A pentagon in the magnetic field B = 1.2

The vertices are (0, 0), (5, 1), (6, 4), (5, 5) and (1, 5). Bound the lowest eigenvalue λ₁ of the continuum (−i∇ − A)², with curl A = B and hard walls.

Bounds, including that on |A|, are rounded outwards (lower ones down, upper ones up). Percentages come from the printed bounds.

The flux is 1.2×22/2π = 4.20 quanta. Take A = B(0.1x − 0.5y + 1.2, 0.5x − 0.1y − 1.2).

corner | A/B | squared
(0, 0) | (1.2, −1.2) | 2.88
(5, 1) | (1.2, 1.2) | 2.88
(6, 4) | (−0.2, 1.4) | 2
(5, 5) | (−0.8, 0.8) | 1.28
(1, 5) | (−1.2, −1.2) | 2.88

So |A| ≤ 1.7B, and by the triangle inequality no √λₙ moves faster than 1.7 per unit of B. If the bound so carried for level n exceeds Ritz value n − 1, Lehmann–Goerisch restores tight lower bounds below n. Each step thus spends at least one level. At B = 0, where Lehmann–Goerisch starts the chain from Liu's bound on a higher level, 0.91828 ≤ λ₁ ≤ 0.91829. Each row carries one bound to the next field, checks it against the Ritz value below it, and encloses λ₁ there.

at the old B | new B | carried bound | Ritz | λ₁
λ₃₃ ≥ 22.14 | 0.01 | (√22.14 − 0.017)² ≥ 21.98 | λ₃₂ ≤ 21.66 | 0.9183 to 0.9184
λ₂₉ ≥ 20.15 | 0.02 | (√20.15 − 0.017)² ≥ 19.99 | λ₂₈ ≤ 19.17 | 0.9184 to 0.9185
λ₂₈ ≥ 18.93 | 0.03 | (√18.93 − 0.017)² ≥ 18.78 | λ₂₇ ≤ 18.39 | 0.9185 to 0.9186
λ₂₄ ≥ 17.03 | 0.09 | (√17.03 − 0.102)² ≥ 16.19 | λ₂₃ ≤ 15.75 | 0.9210 to 0.9211
λ₂₂ ≥ 15.35 | 0.1 | (√15.35 − 0.017)² ≥ 15.21 | λ₂₁ ≤ 14.98 | 0.9217 to 0.9218
λ₂₁ ≥ 14.77 | 0.11 | (√14.77 − 0.017)² ≥ 14.63 | λ₂₀ ≤ 14.34 | 0.9224 to 0.9225
λ₂₀ ≥ 14.17 | 0.14 | (√14.17 − 0.051)² ≥ 13.78 | λ₁₉ ≤ 13.42 | 0.9249 to 0.9251
λ₁₉ ≥ 13.30 | 0.15 | (√13.30 − 0.017)² ≥ 13.17 | λ₁₈ ≤ 12.97 | 0.9259 to 0.9260
λ₁₈ ≥ 12.87 | 0.17 | (√12.87 − 0.034)² ≥ 12.62 | λ₁₇ ≤ 12.44 | 0.9281 to 0.9282
λ₁₇ ≥ 12.33 | 0.24 | (√12.33 − 0.119)² ≥ 11.50 | λ₁₆ ≤ 11.35 | 0.9379 to 0.9380
λ₁₅ ≥ 11.11 | 0.3 | (√11.11 − 0.102)² ≥ 10.44 | λ₁₄ ≤ 10.28 | 0.9490 to 0.9491
λ₁₄ ≥ 10.22 | 0.34 | (√10.22 − 0.068)² ≥ 9.789 | λ₁₃ ≤ 9.644 | 0.9576 to 0.9577
λ₁₃ ≥ 9.584 | 0.39 | (√9.584 − 0.085)² ≥ 9.064 | λ₁₂ ≤ 8.981 | 0.9700 to 0.9701
λ₁₂ ≥ 8.951 | 0.44 | (√8.951 − 0.085)² ≥ 8.449 | λ₁₁ ≤ 8.363 | 0.9839 to 0.9840
λ₁₁ ≥ 8.331 | 0.49 | (√8.331 − 0.085)² ≥ 7.847 | λ₁₀ ≤ 7.722 | 0.9995 to 0.9996
λ₁₀ ≥ 7.706 | 0.58 | (√7.706 − 0.153)² ≥ 6.879 | λ₉ ≤ 6.832 | 1.031 to 1.032
λ₉ ≥ 6.769 | 0.64 | (√6.769 − 0.102)² ≥ 6.248 | λ₈ ≤ 6.220 | 1.055 to 1.056
λ₈ ≥ 6.185 | 0.68 | (√6.185 − 0.068)² ≥ 5.851 | λ₇ ≤ 5.786 | 1.072 to 1.073
λ₇ ≥ 5.779 | 0.8 | (√5.779 − 0.204)² ≥ 4.839 | λ₆ ≤ 4.800 | 1.130 to 1.131
λ₆ ≥ 4.775 | 0.88 | (√4.775 − 0.136)² ≥ 4.199 | λ₅ ≤ 4.142 | 1.172 to 1.173
λ₅ ≥ 4.136 | 0.96 | (√4.136 − 0.136)² ≥ 3.601 | λ₄ ≤ 3.554 | 1.218 to 1.219
λ₄ ≥ 3.546 | 1.11 | (√3.546 − 0.255)² ≥ 2.650 | λ₃ ≤ 2.605 | 1.313 to 1.314
λ₃ ≥ 2.600 | 1.2 | (√2.600 − 0.153)² ≥ 2.129 | λ₂ ≤ 1.826 | 1.37491 to 1.37494

After 23 steps with 476 quintic functions (6.3 s), 1.37491 ≤ λ₁ ≤ 1.37494, a width of 0.0066% of the magnetic shift, which is about 1.37494 − 0.91828 = 0.45666. Also 1.824 ≤ λ₂ ≤ 1.826. The Landau bound λ₁ ≥ B reaches 87% of λ₁, and the diamagnetic bound, which is the field-free 0.91828, reaches 67%. Uncertified, the field-free state has the position covariance C ≈ [0.822, 0.109; 0.109, 0.638], so its shift B² det C/tr C ≈ 0.506 in the best linear gauge is 1.11 times the true one.